Three-index conditions on a few orbitals: the cyclohexadienyl radical (C₆H₇), (7e, 7o)

The model geometry is C2v, with these bond lengths in Å: C1–C2, C1–C6 1.40; C2–C3, C5–C6 1.36; C3–C4, C4–C5 1.49; C1–H1 1.08; C2–H2, C6–H7 1.08; C3–H3, C5–H6 1.08; C4–H4, C4–H5 1.10. Angles: C5–C4–C3 113°, C2–C3–C4 122°, H4–C4–C3 110°, H3–C3–C4 117°, H2–C2–C3 120°. Dihedrals: C5–C4–C3–C2 0°, C1–C2–C3–C4 0°, H4–C4–C3–C2 about 123°, H3–C3–C4–C5 180°, H2–C2–C3–C4 180°, H1–C1–C2–C3 180°. H is the Coulomb Hamiltonian of 7 electrons in the 7 natural orbitals of a ²B₁ CASSCF/6-31G solution, with 18 inner orbitals (10 a₁, 1 b₁, 7 b₂) kept full. This finite model is defined by its integrals in double precision, and its lower bounds say nothing about the continuum.

Orbitals (C2v labels; main atomic weights):
1 (a₁): σ(C1–H1); H1 1s 44%, C1 2p 40%
2 (b₁): π(C–C); C2/C6 2p 51%, C1 2p 27%
3 (a₂): π(C2–C3, C5–C6); C3/C5 2p 50%, C2/C6 2p 50%
4 (b₁): nonbonding; C3/C5 2p 49%, C1 2p 45%
5 (a₂): π*(C2–C3, C5–C6); C2/C6 2p 50%, C3/C5 2p 49%
6 (b₁): π*(C–C); C2/C6 2p 49%, C1 2p 26%
7 (a₁): σ*(C1–H1); H1 1s 54%, C1 2p 25%

The determinant Φ with occupations |2221000⟩ and unpaired spins up lies at −231.1327 hartree. E is H's lowest doublet eigenvalue, in millihartree (mEh) from there, and −E will be called the correlation energy. On which orbitals must T1 and T2′ be imposed to mend the DQG lower bound?

Energy bounds are rounded outwards (lower ones down, upper ones up). The gaps and percentages that follow come from the printed numbers.

⟨H⟩ is linear in the one- and two-electron density matrices (the moments), so its minimum under conditions that every state obeys is a lower bound, here certified in interval arithmetic. The minimizing moments are called the optimum. With annihilators a, occupations n = a†a and their total N, ⟨B†B⟩ ≥ 0 for any linear combination B of monomials aa (D), a†a† (Q) or a†a (G). For aaa (T1) or a†aa (T2), the three-electron terms cancel in ⟨B†B + BB†⟩ ≥ 0. T2′ is ⟨B†B + CC†⟩ ≥ 0, where C is of type a†aa and B adds single annihilators to it. With S_z = S = 1/2, the sum rules are ⟨X(N↑ − 4)⟩ = ⟨X(N↓ − 3)⟩ = ⟨XS₊⟩ = 0 for X = 1 or a†a.

Full CI (208 ²B₁ functions) gives a state Ψ with the leading weights |2221000⟩ 0.858, |2211100⟩ 0.044, |2121010⟩ 0.024, |2111110⟩ 0.019, |2201200⟩ 0.019, |0221002⟩ 0.0071 and occupations 1.981, 1.929, 1.875, 1.000, 0.126, 0.070, 0.019. Ψ proves E ≤ −91.2262 and is numerically exact, so a lower bound's gap to that is its own slack. DQG gives E ≥ −96.86 in 0.4 s, a gap of 5.6338 mEh, or 6.2% of the correlation energy.

Restricted to k orbitals, T1 and T2′ are matrices with one row for each operator, or C(2k,3) + 2k C(2k,2) + 2k rows. The DQG optimum, with (uncertified) occupations 1.979, 1.927, 1.866, 1.000, 0.135, 0.072, 0.021, violates them by over 10⁻⁵ on 10 of the 21 pairs, 30 of the 35 triples and 35 of the 35 quadruples of orbitals. An eigenvalue is the least value of a condition's mean square over B with coefficients of norm 1. Each line below adds the conditions on one of the most violated sets to DQG, or on all sets of a size at once, as separate matrices.
orbitals | rows | lowest eigenvalue | E ≥ | DQG gap closed
{5,7} | 32 | −0.0047 | −96.84 | 0.4%
{3,7} | 32 | −0.0045 | −96.84 | 0.4%
{3,4,5} | 116 | −0.0083 | −96.67 | 3.4%
{2,4,6} | 116 | −0.0066 | −96.50 | 6.4%
{4,6,7} | 116 | −0.0056 | −96.78 | 1.4%
{2,3,4,5} | 288 | −0.010 | −96.29 | 10%
{3,4,5,6} | 288 | −0.0098 | −96.22 | 11%
{2,4,5,6} | 288 | −0.0090 | −96.10 | 13%
{3,4,5,7} | 288 | −0.0084 | −96.62 | 4.3%
all pairs | 672 | – | −96.73 | 2.3%
all triples | 4060 | – | −95.78 | 19%

Now grow the best of those quadruples, 2 [π(C–C)], 4 [nonbonding], 5 [π*(C2–C3, C5–C6)] and 6 [π*(C–C)], by adding each time the orbital that exposes the lowest eigenvalue. The DQG optimum violates T1 on the set. Take B₁ = a₆↓a₄↑a₂↑, B₂ = a₄↓a₄↑a₂↑ and B₃ = a₆↑a₄↑a₂↓ (braces are anticommutators).
rounded mean of | Ψ | DQG
{B₁†, B₁} = n₂↑n₄↑n₆↓ + (1−n₂↑)(1−n₄↑)(1−n₆↓) = 1 − n₂↑ − n₄↑ − n₆↓ + n₂↑n₄↑ + n₂↑n₆↓ + n₄↑n₆↓ | 0.0116 | 0.0121
{B₂†, B₂} = n₂↑n₄↑n₄↓ + (1−n₂↑)(1−n₄↑)(1−n₄↓) | 0.0062 | 0.0079
{B₃†, B₃} = n₂↓n₄↑n₆↑ + (1−n₂↓)(1−n₄↑)(1−n₆↑) | 0.0151 | 0.0064
{B₁†, B₂} = [n₂↑n₄↑ − (1−n₂↑)(1−n₄↑)]a†₆↓a₄↓ = −(1 − n₂↑ − n₄↑)a†₆↓a₄↓ | −0.0043 | −0.0077
{B₁†, B₃} = [n₄↑ + (1−n₄↑)]a†₂↑a†₆↓a₆↑a₂↓ = a†₂↑a†₆↓a₆↑a₂↓ | 0.0060 | 0.0076
{B₂†, B₃} = [n₄↑ + (1−n₄↑)]a†₂↑a†₄↓a₆↑a₂↓ = a†₂↑a†₄↓a₆↑a₂↓ | 0.0014 | 0.0011
For B = B₁ + B₂ − B₃, the last column gives ⟨B†B + BB†⟩ = 0.0121 + 0.0079 + 0.0064 − 2×0.0077 − 2×0.0076 − 2×0.0011 = −0.0064, against 0.0095 in Ψ.
The DQG optimum violates T2′ on the set. Take B₁ = a†₅↑a₆↓a₄↓, B₂ = a†₅↑a₄↓a₂↓ and B₃ = a†₆↑a₅↓a₄↓.
rounded mean of | Ψ | DQG
{B₁†, B₁} = n₄↓(1−n₅↑)n₆↓ + (1−n₄↓)n₅↑(1−n₆↓) = n₅↑ − n₄↓n₅↑ + n₄↓n₆↓ − n₅↑n₆↓ | 0.0338 | 0.0325
{B₂†, B₂} = n₂↓n₄↓(1−n₅↑) + (1−n₂↓)(1−n₄↓)n₅↑ | 0.0129 | 0.0100
{B₃†, B₃} = n₄↓n₅↓(1−n₆↑) + (1−n₄↓)(1−n₅↓)n₆↑ | 0.0143 | 0.0077
{B₁†, B₂} = −[n₄↓(1−n₅↑) − (1−n₄↓)n₅↑]a†₆↓a₂↓ = −(n₄↓ − n₅↑)a†₆↓a₂↓ | 0.0079 | 0.0095
{B₁†, B₃} = −[n₄↓ + (1−n₄↓)]a†₆↑a†₆↓a₅↓a₅↑ = −a†₆↑a†₆↓a₅↓a₅↑ | −0.0107 | −0.0102
{B₂†, B₃} = −[n₄↓ + (1−n₄↓)]a†₂↓a†₆↑a₅↓a₅↑ = −a†₂↓a†₆↑a₅↓a₅↑ | 0.0020 | 0.0050
For B = B₁ − 2B₂ + 2B₃, the last column gives ⟨B†B + BB†⟩ = 0.0325 + 4×0.0100 + 4×0.0077 − 4×0.0095 − 4×0.0102 − 8×0.0050 = −0.0155, against 0.0522 in Ψ. With 288 rows on {2,4,5,6} (0.8 s), E ≥ −96.10: 13% of the DQG gap is closed.

Adding orbital 1, 3 or 7 would expose an eigenvalue of −0.0037, −0.0081 or −0.0059, so 3 [π(C2–C3, C5–C6)] is next. The previous optimum violates T1 on the enlarged set. Take B₁ = a₆↑a₅↓a₅↑, B₂ = a₆↑a₅↑a₃↓ and B₃ = a₆↑a₄↓a₄↑.
rounded mean of | Ψ | optimum
{B₁†, B₁} = n₅↑n₅↓n₆↑ + (1−n₅↑)(1−n₅↓)(1−n₆↑) = 1 − n₅↑ − n₅↓ − n₆↑ + n₅↑n₅↓ + n₅↑n₆↑ + n₅↓n₆↑ | 0.8733 | 0.8776
{B₂†, B₂} = n₃↓n₅↑n₆↑ + (1−n₃↓)(1−n₅↑)(1−n₆↑) | 0.0100 | 0.0094
{B₃†, B₃} = n₄↑n₄↓n₆↑ + (1−n₄↑)(1−n₄↓)(1−n₆↑) | 0.0048 | 0.0044
{B₁†, B₂} = −[n₅↑n₆↑ − (1−n₅↑)(1−n₆↑)]a†₅↓a₃↓ = (1 − n₅↑ − n₆↑)a†₅↓a₃↓ | −0.0805 | −0.0816
{B₁†, B₃} = [n₆↑ + (1−n₆↑)]a†₅↑a†₅↓a₄↓a₄↑ = a†₅↑a†₅↓a₄↓a₄↑ | −0.0011 | −0.0009
{B₂†, B₃} = [n₆↑ + (1−n₆↑)]a†₃↓a†₅↑a₄↓a₄↑ = a†₃↓a†₅↑a₄↓a₄↑ | 0.0028 | 0.0054
For B = B₁ + 8B₂ − 6B₃, the last column gives ⟨B†B + BB†⟩ = 0.8776 + 64×0.0094 + 36×0.0044 − 16×0.0816 + 12×0.0009 − 96×0.0054 = −0.1756, against 0.1425 in Ψ.
The previous optimum violates T2′ on the enlarged set. Take B₁ = a†₅↓a₄↑a₂↑, B₂ = a†₆↓a₄↑a₃↑, B₃ = a†₃↓a₆↑a₄↑ and B₄ = a†₄↓a₆↑a₅↑, with {B₁†, B₄} = {B₂†, B₄} = 0.
rounded mean of | Ψ | optimum
{B₁†, B₁} = n₂↑n₄↑(1−n₅↓) + (1−n₂↑)(1−n₄↑)n₅↓ = n₅↓ + n₂↑n₄↑ − n₂↑n₅↓ − n₄↑n₅↓ | 0.8888 | 0.8884
{B₂†, B₂} = n₃↑n₄↑(1−n₆↓) + (1−n₃↑)(1−n₄↑)n₆↓ | 0.8869 | 0.8863
{B₃†, B₃} = (1−n₃↓)n₄↑n₆↑ + n₃↓(1−n₄↑)(1−n₆↑) | 0.0122 | 0.0085
{B₄†, B₄} = (1−n₄↓)n₅↑n₆↑ + n₄↓(1−n₅↑)(1−n₆↑) | 0.0045 | 0.0055
{B₁†, B₂} = −[n₄↑ + (1−n₄↑)]a†₂↑a†₆↓a₅↓a₃↑ = −a†₂↑a†₆↓a₅↓a₃↑ | −0.0072 | −0.0082
{B₁†, B₃} = −[n₄↑ + (1−n₄↑)]a†₂↑a†₃↓a₆↑a₅↓ = −a†₂↑a†₃↓a₆↑a₅↓ | 0.0611 | 0.0639
{B₂†, B₃} = [n₄↑ + (1−n₄↑)]a†₃↑a†₃↓a₆↓a₆↑ = a†₃↑a†₃↓a₆↓a₆↑ | −0.0517 | −0.0535
{B₃†, B₄} = [n₆↑ + (1−n₆↑)]a†₄↑a†₄↓a₅↑a₃↓ = a†₄↑a†₄↓a₅↑a₃↓ | 0.0028 | 0.0054
For B = B₁ − B₂ − 11B₃ + 7B₄, the last column gives ⟨B†B + BB†⟩ = 0.8884 + 0.8863 + 121×0.0085 + 49×0.0055 + 2×0.0082 − 22×0.0639 − 22×0.0535 − 154×0.0054 = −0.3253, against 0.5740 in Ψ. With 580 rows on {2,3,4,5,6} (1.6 s), E ≥ −94.24: 47% of the DQG gap is closed.

Adding orbital 1 or 7 would expose an eigenvalue of −0.0096 or −0.0083, so 1 [σ(C1–H1)] is next. The previous optimum violates T1 on the enlarged set. Take B₁ = a₃↑a₂↓a₁↑, B₂ = a₃↓a₂↑a₁↑ and B₃ = a₆↓a₅↑a₁↑.
rounded mean of | Ψ | optimum
{B₁†, B₁} = n₁↑n₂↓n₃↑ + (1−n₁↑)(1−n₂↓)(1−n₃↑) = 1 − n₁↑ − n₂↓ − n₃↑ + n₁↑n₂↓ + n₁↑n₃↑ + n₂↓n₃↑ | 0.9130 | 0.9228
{B₂†, B₂} = n₁↑n₂↑n₃↓ + (1−n₁↑)(1−n₂↑)(1−n₃↓) | 0.9007 | 0.9023
{B₃†, B₃} = n₁↑n₅↑n₆↓ + (1−n₁↑)(1−n₅↑)(1−n₆↓) | 0.0197 | 0.0091
{B₁†, B₂} = [n₁↑ + (1−n₁↑)]a†₂↓a†₃↑a₃↓a₂↑ = a†₂↓a†₃↑a₃↓a₂↑ | −0.0101 | −0.0099
{B₁†, B₃} = [n₁↑ + (1−n₁↑)]a†₂↓a†₃↑a₆↓a₅↑ = a†₂↓a†₃↑a₆↓a₅↑ | −0.0606 | −0.0618
{B₂†, B₃} = [n₁↑ + (1−n₁↑)]a†₂↑a†₃↓a₆↓a₅↑ = a†₂↑a†₃↓a₆↓a₅↑ | 0.0774 | 0.0817
For B = B₁ − B₂ + 11B₃, the last column gives ⟨B†B + BB†⟩ = 0.9228 + 0.9023 + 121×0.0091 + 2×0.0099 − 22×0.0618 − 22×0.0817 = −0.2110, against 1.1816 in Ψ.
The previous optimum violates T2′ on the enlarged set. Take B₁ = n₁↑a₂↓, B₂ = n₁↓a₂↓ and B₃ = a†₁↑a₄↑a₁↓.
rounded mean of | Ψ | optimum
{B₁†, B₁} = n₁↑n₂↓ + n₁↑(1−n₂↓) = n₁↑ | 0.9908 | 0.9896
{B₂†, B₂} = n₁↓n₂↓ + n₁↓(1−n₂↓) | 0.9899 | 0.9896
{B₃†, B₃} = (1−n₁↑)n₁↓n₄↑ + n₁↑(1−n₁↓)(1−n₄↑) | 0.0018 | 0.0011
{B₁†, B₂} = n₁↑n₁↓n₂↓ + n₁↑n₁↓(1−n₂↓) = n₁↑n₁↓ | 0.9891 | 0.9892
{B₁†, B₃} = −a†₁↑a†₂↓a₁↑a†₁↑a₄↑a₁↓ = −a†₁↑a†₂↓a₄↑a₁↓ | −0.0007 | −0.0021
{B₂†, B₃} = −a†₁↑a₄↑a₁↓a†₁↓a†₂↓a₁↓ = a†₁↑a†₂↓a₄↑a₁↓ | 0.0007 | 0.0021
For B = B₁ − B₂ + B₃, the last column gives ⟨B†B + BB†⟩ = 0.9896 + 0.9896 + 0.0011 − 2×0.9892 − 2×0.0021 − 2×0.0021 = −0.0065, against 0.0015 in Ψ. With 1,024 rows on {1,2,3,4,5,6} (2.8 s), E ≥ −93.50: 60% of the DQG gap is closed.

Orbital 7 [σ*(C1–H1)] comes last. With 1,652 rows on {1,2,3,4,5,6,7} (5.5 s), E ≥ −91.3137: 98% of the DQG gap is closed, and 0.0875 mEh (0.096% of the correlation energy) is left.

Leaving one orbital out loses part of the full gain, from DQG to T1 and T2′ on all orbitals:
orbital | occupation in Ψ | E ≥ | share of the full gain lost
1 [σ(C1–H1)] | 1.981 | −93.57 | 41%
2 [π(C–C)] | 1.929 | −94.45 | 57%
3 [π(C2–C3, C5–C6)] | 1.875 | −93.31 | 36%
4 [nonbonding] | 1.000 | −95.20 | 70%
5 [π*(C2–C3, C5–C6)] | 0.126 | −93.36 | 37%
6 [π*(C–C)] | 0.070 | −94.63 | 60%
7 [σ*(C1–H1)] | 0.019 | −93.50 | 39%

So 6 of the 7 orbitals, with 62% of the rows, bring 61% of what all 7 gain.